Two equal rooms joined by two doors

The hard box 0 < x < 26, 0 < y < 10 has a thin hard wall at x = 13, open for 0 < y < 5 and 6 < y < 7. Bound the lowest levels of the continuum −∇².

Bounds, including those on the lowest level's shift, are rounded outwards (lower ones down, upper ones up). Gaps and the shift come from the printed numbers.

Without the wall, the first levels are 97π²/8450 = 0.1133 and 269π²/16900 = 0.1571. With the doors shut, the first is 269π²/16900 = 0.1571. At energy E, the mode sin qy with q = mπ/10 has κ = √(q² − E), and with unit value at the wall and zero at both ends, its slope drops there by D = 2κ coth 13κ.

Weinstein's method lowers the levels by relaxing ψ = 0 on the wall to the single condition ∫gψ dy = 0. Take g = 12 on (5, 5.25), 5 on (5.25, 5.75), 8 on (5.75, 6), 7 on (7, 7.25) and 1 on (7.25, 10), so that G = ∫g sin qy dy = [12 cos(5q) − 7 cos(21q/4) + 3 cos(23q/4) − 8 cos(6q) + 7 cos(7q) − 6 cos(29q/4) − cos(10q)]/q. At E = 0.145:

m | κ | D | G | G²/D ≤
1 | 0.2151835i | −1.2005 | 9.8778 | −81.27
2 | 0.4998 | 0.9996 | −5.589 | 31.25
3 | 0.8621 | 1.724 | −3.837 | 8.54
4 | 1.1976 | 2.395 | 2.926 | 3.58
5 | 1.524 | 3.048 | 4.209 | 5.82
6 | 1.846 | 3.692 | −3.589 | 3.49
7 | 2.166 | 4.332 | −3.166 | 2.32
8 | 2.4843 | 4.969 | 3.259 | 2.14
9 | 2.8017 | 5.603 | 3.553 | 2.26
10 | 3.1184 | 6.237 | −5.311 | 4.53

The later terms add at most 9.23, for a total of at most −8.11. A negative total means that the constraint removes the one level below E, so λ₁ ≥ 0.145. From above, let ψ solve −∇²ψ = Eψ in each room. Across the doors it is piecewise linear, with 0 at the ends and 6 at 2.5, 5 at 4.5 and 2 at 6.5. Its transform is F = [29/10 sin(5q/2) + 19/2 sin(9q/2) − 10 sin(5q) − 4 sin(6q) + 8 sin(13q/2) − 4 sin(7q)]/q². At E = 0.148:

m | κ | D | F | F²D ≤
1 | 0.222045i | −1.7036 | 15.4151 | −404.8
2 | 0.4968 | 0.9936 | 13.980 | 194.2
3 | 0.8604 | 1.721 | 3.884 | 26.0
4 | 1.1963 | 2.393 | −2.616 | 16.4
5 | 1.523 | 3.046 | −2.833 | 24.5
6 | 1.8453 | 3.691 | 1.060 | 4.2
7 | 2.165 | 4.330 | 1.644 | 11.8
8 | 2.4837 | 4.967 | −1.945 | 18.8
9 | 2.801 | 5.602 | −1.192 | 8.0
10 | 3.118 | 6.236 | 2.067 | 26.7

The later terms add at most 48.9, for a total of at most −25.3. This has the sign of ∫|∇ψ|² − Eψ², so λ₁ ≤ 0.148. With several functions of each kind the sums become matrices, whose negative eigenvalues count the levels. The first row below starts afresh, with a constant g on each piece of wall and a single hat function in each door, and later rows subdivide these, most finely near the wall's tips. Levels that the first row already fixes to within 0.05% are left out.

functions g, ψ | λ₁ | λ₃ | λ₅ | λ₁'s gap/shift | time
2, 2 | 0.1451 to 0.1500 | 0.282 to 0.299 | 0.4316 to 0.4367 | 47% | 0.1 s
8, 6 | 0.14624 to 0.14717 | 0.2852 to 0.2885 | 0.4338 to 0.4355 | 8.8% | 0.2 s
16, 14 | 0.14648 to 0.14669 | 0.2859 to 0.2867 | 0.4340 to 0.4344 | 2.0% | 0.3 s
34, 32 | 0.146560 to 0.146581 | 0.2862 to 0.2863 | 0.4341 to 0.4342 | 0.20% | 0.5 s

The shift of λ₁ from the shut room is 0.01051 to 0.01054, and the table divides by the first. This shift is also the splitting from the lowest odd state, since that ignores the doors.